Consistent marginals for the spin-½ compass J₁–J₂ chain with off-diagonal exchange

Each site n ∈ ℤ has a spin Sₙ of length ½ (ħ = 1), and

H = Σₙ [SˣₙSˣₙ₊₁ + 0.5 SᶻₙSᶻₙ₊₂ + SᶻₙSˣₙ₊₁ + SˣₙSᶻₙ₊₁].

Bound the ground-state energy per site, e, by requiring a cluster's density matrix to look translation invariant.

Gaps and percentages come from the printed, rounded numbers, unless stated otherwise.

On S₁S₂S₃, sharing each term equally among its copies gives

K = (1/2) (Sˣ₁Sˣ₂ + Sˣ₂Sˣ₃ + Sᶻ₁Sᶻ₃ + Sᶻ₁Sˣ₂ + Sˣ₁Sᶻ₂ + Sᶻ₂Sˣ₃ + Sˣ₂Sᶻ₃),

whose translates add up to H. The lowest of the 8 levels of K is −0.41752. The lowest is a root of 512λ³ − 64λ² − 104λ + 5. So e ≥ −0.4176 (bounds are verified and rounded outwards). Averaged over translations, the true state has the same reduced density matrix (marginal) on S₁S₂ and S₂S₃, and minimizing ⟨K⟩ under that condition raises the bound to −0.4058. To see what matters, each row below requires one more operator to have the same mean on all its copies in the cluster. Each was picked for its gain and simplicity, from up to 13 tried at that step.

operator | copies' means in the previous optimal density matrix | e ≥ | part of the full gain so far
SᶻₙSˣₙ₊₁ | −0.086, −0.160 | −0.4132 | 37%
SᶻₙSˣₙ₊₁ + SˣₙSᶻₙ₊₁ | −0.29, −0.20 | −0.4058 | 100%

The multipliers of these conditions add terms that cancel between translates. Rounded, they give the certificate

K′ = 0.5 Sˣ₁Sˣ₂ + 0.5 Sˣ₂Sˣ₃ + 0.5 Sᶻ₁Sᶻ₃ + 0.35 (Sᶻ₁Sˣ₂ + Sˣ₁Sᶻ₂) + 0.65 (Sᶻ₂Sˣ₃ + Sˣ₂Sᶻ₃) + 0.3 Sᶻ₁Sˣ₂ − 0.3 Sᶻ₂Sˣ₃.

The lowest of the 8 levels of K′ is −0.40573. So e ≥ −0.4058.

On S₁…S₅, equal shares give −0.40113, and equal marginals on S₁…S₄ and S₂…S₅ give −0.39386.

operator | copies' means in the previous optimal density matrix | e ≥ | part of the full gain so far | lost if only this row is dropped (from unrounded values)
SʸₙSʸₙ₊₁ | 0.098, 0.044, 0.044, 0.098 | −0.39793 | 44% | 0.6%
SˣₙSˣₙ₊₂ | 0.189, 0.161, 0.189 | −0.39669 | 61% | 12%
SˣₙSʸₙ₊₁Sˣₙ₊₂Sʸₙ₊₃ | −0.0004, 0.004 | −0.39644 | 65% | 4%
SˣₙSᶻₙ₊₁ | −0.120, −0.118, −0.116, −0.124 | −0.39606 | 70% | 15%
SˣₙSˣₙ₊₁ | −0.181, −0.175, −0.173, −0.179 | −0.39530 | 80% | 10%

Rounded, the multipliers of these conditions give

K″ = 0.09 Sˣ₁Sˣ₂ + 0.16 Sˣ₂Sˣ₃ + 0.48 Sˣ₃Sˣ₄ + 0.27 Sˣ₄Sˣ₅ + 0.17 Sᶻ₁Sᶻ₃ + 0.16 Sᶻ₂Sᶻ₄ + 0.17 Sᶻ₃Sᶻ₅ + 0.25 (Sᶻ₁Sˣ₂ + Sˣ₁Sᶻ₂) + 0.25 (Sᶻ₂Sˣ₃ + Sˣ₂Sᶻ₃) + 0.25 (Sᶻ₃Sˣ₄ + Sˣ₃Sᶻ₄) + 0.25 (Sᶻ₄Sˣ₅ + Sˣ₄Sᶻ₅) + 0.01 Sʸ₁Sʸ₂ − 0.01 Sʸ₂Sʸ₃ + 0.02 Sʸ₃Sʸ₄ − 0.02 Sʸ₄Sʸ₅ − 0.14 Sˣ₁Sˣ₃ − 0.15 Sˣ₂Sˣ₄ + 0.29 Sˣ₃Sˣ₅ − 0.19 Sˣ₁Sʸ₂Sˣ₃Sʸ₄ + 0.19 Sˣ₂Sʸ₃Sˣ₄Sʸ₅ − 0.14 Sˣ₁Sᶻ₂ + 0.07 Sˣ₂Sᶻ₃ + 0.2 Sˣ₃Sᶻ₄ − 0.13 Sˣ₄Sᶻ₅.

The lowest of the 32 levels of K″ is −0.395332. So e ≥ −0.39534. The last row's −0.39530 uses the multipliers before rounding, and the full −0.39386 uses all the conditions, in separate certificates.

Matrix-product states of bond dimension χ give e ≤ −0.3903 (χ = 2) and −0.39106 (χ = 4 to 32). The best product state found has −0.37500, so the correlation energy is about 0.01606. The table's three lower bounds impose no condition, equal means for the terms of H, and equal marginals. The gap from the third to −0.39106 is given relative to the correlation energy.

cluster | states | no condition | terms of H | marginals | gap | time
S₁S₂S₃ | 8 | −0.4176 | −0.4176 | −0.4058 | 92% | 0.4 s
S₁…S₄ | 16 | −0.423 | −0.4058 | −0.4058 | 92% | 0.02 s
S₁…S₅ | 32 | −0.40113 | −0.3953 | −0.39386 | 17% | 0.03 s
S₁…S₆ | 64 | −0.404 | −0.3945 | −0.39386 | 17% | 0.1 s
S₁…S₇ | 128 | −0.3978 | −0.3925 | −0.39176 | 4.4% | 2 s

Hence −0.39176 ≤ e ≤ −0.39106. The lower bound comes from the marginals on S₁…S₇, by a separate certificate that is not printed. On S₁…S₇, operators outside H close 51% of the gap left at −0.3925.

uncertified mean | optimum on 3 spins | on 7 | trial state
SˣₙSˣₙ₊₁ | −0.174 | −0.179 | −0.181
SᶻₙSᶻₙ₊₂ | 0.020 | 0.040 | 0.041
SᶻₙSˣₙ₊₁ + SˣₙSᶻₙ₊₁ | −0.241 | −0.233 | −0.231
SᶻₙSˣₙ₊₁ | −0.121 | −0.116 | −0.115

The optimum has entropy 1.00 bits on S₁S₂S₃ but 1.11 on S₁S₂, a drop that no translation-invariant state can have. On S₁…S₇ the drop is 0.12 bits.

With coefficient g on O = SᶻₙSˣₙ₊₁ + SˣₙSᶻₙ₊₁, equal marginals within S₁…S₆ and freshly optimized trial states with χ ≤ 16 give:

g | e ≥ | e ≤ | product state | gap | ⟨O⟩ at the optimum | in the trial state
0.25 | −0.26856 | −0.26758 | −0.26014 | 13% | −0.074 | −0.075
0.5 | −0.29572 | −0.29510 | −0.28785 | 8.6% | −0.142 | −0.143
1 | −0.39386 | −0.39106 | −0.37500 | 17% | −0.237 | −0.231
1.5 | −0.5248 | −0.5178 | −0.4818 | 19% | −0.281 | −0.271
2 | −0.672 | −0.658 | −0.597 | 23% | −0.303 | −0.289